Building Bazley's bound for ¹A₁, ³B₂ and ¹B₂ in two electrons on charges 1, 3/2 and 1 (isosceles triangle with apex angle 120°, R = 1.25 bohr)

Two electrons move in the continuum around fixed point charges: X(1) and X(3) are each a distance R from X(2), at an angle of 120°, where R = 1.25. In atomic units Ĥ = h₁ + h₂ + 1/r₁₂, with h = −∇²/2 − 1/r_X(1) − (3/2)/r_X(2) − 1/r_X(3). Energies omit the Coulomb energy among the centres, 2·(3/2)/1.25 + 1/2.165 ≈ 2.862. The point group is C2v, with X(1) at (0, 1.08, −0.27), X(2) at (0, 0, 0.36) and X(3) at (0, −1.08, −0.27). In each of the sectors ¹A₁ (totally symmetric), ³B₂ (transforming like y) and ¹B₂, the levels are E₀ ≤ E₁ ≤ …, with each multiplet counted once. Which configurations carry the lower bound on E₀?

Bounds are rounded outwards (lower ones down, upper ones up). Gaps and percentages come from the printed numbers.

The states of h below −0.293 are counted by the eigenvalues above 1 of its Birman–Schwinger kernel. Expanding that in 1518 Sturmians, with a bound on the rest, shows that eigenvalue number 31 is at most 0.948, so there are only 30: 13×a₁ + 7×b₂ + 7×b₁ + 3×a₂. Gaussian orbitals |i⟩ approximate those, and 5×a₁ + 2×b₂ + a₂ + 2×b₁ more, marked °, allow for correlation. Bounds on their residuals prove h ≥ Σ eᵢ|i⟩⟨i| − 0.293(1 − P), where P projects on all 40. These are the main ones used below, with their radius about the centre of charge, their mean inverse distance from each kind of centre (which shows where they sit) and their e:

orbital | √⟨r²⟩ | ⟨1/r_X(1)⟩ | ⟨1/r_X(2)⟩ | e
1a₁ | 1.02 | 0.87 | 1.56 | −2.7360
1b₂ | 1.65 | 0.94 | 0.73 | −1.6445
2a₁ | 1.84 | 0.66 | 0.81 | −1.3374
3a₁ | 2.7 | 0.45 | 0.61 | −1.0205
4a₁ | 2.9 | 0.49 | 0.42 | −0.7634
2b₂ | 3.2 | 0.41 | 0.40 | −0.7061
3b₂ | 3.9 | 0.37 | 0.34 | −0.6753
7a₁ | 5.3 | 0.25 | 0.30 | −0.5162
8a₁ | 6.0 | 0.25 | 0.23 | −0.4156
7b₂ | 7.1 | 0.21 | 0.20 | −0.3768
13a₁ | 8.9 | 0.16 | 0.18 | −0.3108
14a₁° | 3.5 | 0.92 | 0.55 | −0.1558
9b₂° | 3.1 | 0.72 | 0.84 | −0.0327
17a₁° | 3.7 | 0.56 | 1.01 | 0.0263

Without repulsion a configuration has its bare energy, the sum of its e. A state with an electron outside P is only known to lie above −2.7360 − 0.293 = −3.0290, a ceiling on every bound from these orbitals. Bazley's projection restores part of the repulsion: by Cauchy–Schwarz, 1/r₁₂ is at least the operator that is (Q r₁₂ Q)⁻¹ on a set Q of configurations and 0 elsewhere, so that replacement lowers every level. A bound is set either by an eigenvalue of the matrix inside Q or by something left outside. Q starts from the lowest configuration. Each later step adds the lowest one outside if that holds the bound down, and otherwise the one that gains most at that step. The first few give a certificate: with their bare energies D on a diagonal and a rounded matrix M ≥ Q r₁₂ Q, completing squares in D + M⁻¹ − x leaves as many negative ones as there are eigenvalues below x. That is done with the exact M⁻¹ and shown rounded, without terms under 0.0005, and rounding M and x can leave it a little below the table's row for the same configurations. The conclusions use each table's last row, and not these short certificates.

¹A₁ has 18·19/2 (a₁⊗a₁) + 9·10/2 (b₂⊗b₂) + 9·10/2 (b₁⊗b₁) + 4·5/2 (a₂⊗a₂) = 271 configurations. From above, 256 correlated Gaussians give −4.5550, which leaves 0.9170 to recover from bare (1a₁)².

added to Q | its bare energy | bound set by | E₀ ≥ | recovered
(1a₁)² | −2.7360 − 2.7360 = −5.4720 | Q's matrix | −4.7013 | 84.0%
1a₁ 3a₁ | −2.7360 − 1.0205 = −3.7565 | Q's matrix | −4.6815 | 86.2%
(1b₂)² | −1.6445 − 1.6445 = −3.2890 | Q's matrix | −4.6721 | 87.2%
1a₁ 17a₁° | −2.7360 + 0.0263 = −2.7097 | Q's matrix | −4.6646 | 88.0%
1a₁ 7a₁ | −2.7360 − 0.5162 = −3.2522 | Q's matrix | −4.6578 | 88.8%
1a₁ 13a₁ | −2.7360 − 0.3108 = −3.0468 | Q's matrix | −4.6512 | 89.5%
1a₁ 2a₁ | −2.7360 − 1.3374 = −4.0734 | Q's matrix | −4.6458 | 90.1%
all 271 |  | Q's matrix | −4.5952 | 95.6%

For the first three, with x = −4.674:

rows of M | rows of M⁻¹, to four decimals | diagonal of D + M⁻¹ − x
1.299  −0.344  0.231 | 0.8101  0.1007  −0.0764 | 0.0121
−0.344  2.561  −0.273 | 0.1007  0.4085  0.0422 | 1.3260
0.231  −0.273  2.090 | −0.0764  0.0422  0.4924 | 1.8774

The quadratic form is about 1.877(v₃ − 0.041v₁ + 0.022v₂)² + 1.325(v₂ + 0.077v₁)² + 0.0010v₁². Outside Q nothing is below 1a₁ 2a₁ at −4.0734, so E₀ ≥ −4.674, against the table's −4.6721.

³B₂ has 18·9 (a₁⊗b₂) + 9·4 (b₁⊗a₂) = 198 configurations. From above, 256 correlated Gaussians give −3.8329, which leaves 0.5476 to recover from bare 1a₁ 1b₂.

added to Q | its bare energy | bound set by | E₀ ≥ | recovered
1a₁ 1b₂ | −2.7360 − 1.6445 = −4.3805 | Q's matrix | −3.8863 | 90.2%
1b₂ 3a₁ | −1.6445 − 1.0205 = −2.6650 | Q's matrix | −3.8768 | 92.0%
1a₁ 3b₂ | −2.7360 − 0.6753 = −3.4113 | Q's matrix | −3.8722 | 92.8%
1a₁ 9b₂° | −2.7360 − 0.0327 = −2.7687 | Q's matrix | −3.8683 | 93.5%
1a₁ 7b₂ | −2.7360 − 0.3768 = −3.1128 | Q's matrix | −3.8655 | 94.0%
1b₂ 2a₁ | −1.6445 − 1.3374 = −2.9819 | Q's matrix | −3.8632 | 94.5%
1b₂ 17a₁° | −1.6445 + 0.0263 = −1.6182 | Q's matrix | −3.8615 | 94.8%
all 198 |  | Q's matrix | −3.8411 | 98.5%

For the first three, with x = −3.875:

rows of M | rows of M⁻¹, to four decimals | diagonal of D + M⁻¹ − x
2.03  −0.39  −0.34 | 0.5115  0.0613  0.0428 | 0.0060
−0.39  3.13  0.18 | 0.0613  0.3277  −0.0100 | 1.5377
−0.34  0.18  3.81 | 0.0428  −0.0100  0.2668 | 0.7305

The quadratic form is about 1.538(v₂ + 0.040v₁ − 0.007v₃)² + 0.730(v₃ + 0.059v₁)² + 0.0011v₁². Outside Q nothing is below 1a₁ 2b₂ at −3.4421, so E₀ ≥ −3.875, against the table's −3.8722.

¹B₂ has 18·9 (a₁⊗b₂) + 9·4 (b₁⊗a₂) = 198 configurations. From above, 256 correlated Gaussians give −3.6412, which leaves 0.7393 to recover from bare 1a₁ 1b₂.

added to Q | its bare energy | bound set by | E₀ ≥ | recovered
1a₁ 1b₂ | −2.7360 − 1.6445 = −4.3805 | Q's matrix | −3.7404 | 86.6%
1a₁ 9b₂° | −2.7360 − 0.0327 = −2.7687 | Q's matrix | −3.7286 | 88.2%
1a₁ 3b₂ | −2.7360 − 0.6753 = −3.4113 | Q's matrix | −3.7138 | 90.2%
1a₁ 7b₂ | −2.7360 − 0.3768 = −3.1128 | Q's matrix | −3.7055 | 91.3%
1b₂ 4a₁ | −1.6445 − 0.7634 = −2.4079 | Q's matrix | −3.7009 | 91.9%
1b₂ 14a₁° | −1.6445 − 0.1558 = −1.8003 | Q's matrix | −3.6978 | 92.3%
1b₂ 8a₁ | −1.6445 − 0.4156 = −2.0601 | Q's matrix | −3.6952 | 92.7%
all 198 |  | Q's matrix | −3.6713 | 95.9%

For the first three, with x = −3.715:

rows of M | rows of M⁻¹, to four decimals | diagonal of D + M⁻¹ − x
1.563  −0.317  −0.439 | 0.6890  0.1090  0.0966 | 0.0235
−0.317  2.506  −0.567 | 0.1090  0.4303  0.0774 | 1.3766
−0.439  −0.567  3.773 | 0.0966  0.0774  0.2879 | 0.5916

The quadratic form is about 1.377(v₂ + 0.079v₁ + 0.056v₃)² + 0.587(v₃ + 0.154v₁)² + 0.0010v₁². Outside Q nothing is below 1a₁ 2b₂ at −3.4421, so E₀ ≥ −3.715, against the table's −3.7138.

Taking out of the full Q every configuration with an orbital of one symmetry lowers the bounds by:

orbitals | ¹A₁ | ³B₂ | ¹B₂
a₁ | 0.8768 (to bare (1a₁)²) | 0.5394 (to bare 1a₁ 1b₂) | 0.7092 (to bare 1a₁ 1b₂)
b₂ | 0.0214 | 0.5394 (to bare 1a₁ 1b₂) | 0.7092 (to bare 1a₁ 1b₂)
b₁ | 0.0113 | 0.0024 | 0.0069
a₂ | 0.0008 | 0.0024 | 0.0069

The full bounds took 31 s. In the vector that attains each (uncertified), the slack comes from the projected repulsion and from replacing h by e. Those two parts reach from the unrounded bound up to that vector's own true energy, and so need not add up to the gap to the Gaussians' upper bound. That gap is also given relative to the ionization energy (the ion's ground energy, from a separate trial function, less this level's upper bound: −2.735 + 4.555 = 1.820 for ¹A₁, −2.735 + 3.832 = 1.097 for ³B₂, −2.735 + 3.641 = 0.906 for ¹B₂).

sector | leading weights | true − projected repulsion | ⟨h₁ + h₂⟩ − bare | gap
¹A₁ | (1a₁)² 0.966, 1a₁ 3a₁ 0.014, 1a₁ 2a₁ 0.0089 | 0.8526 − 0.8099 = 0.0427 | 0.0051 | 0.0402 (2.2%)
³B₂ | 1a₁ 1b₂ 0.983, 1a₁ 3b₂ 0.0075, 1b₂ 3a₁ 0.0028 | 0.5214 − 0.5160 = 0.0054 | 0.0041 | 0.0082 (0.75%)
¹B₂ | 1a₁ 1b₂ 0.941, 1a₁ 3b₂ 0.038, 1a₁ 9b₂° 0.0079 | 0.6681 − 0.6394 = 0.0287 | 0.0094 | 0.0301 (3.3%)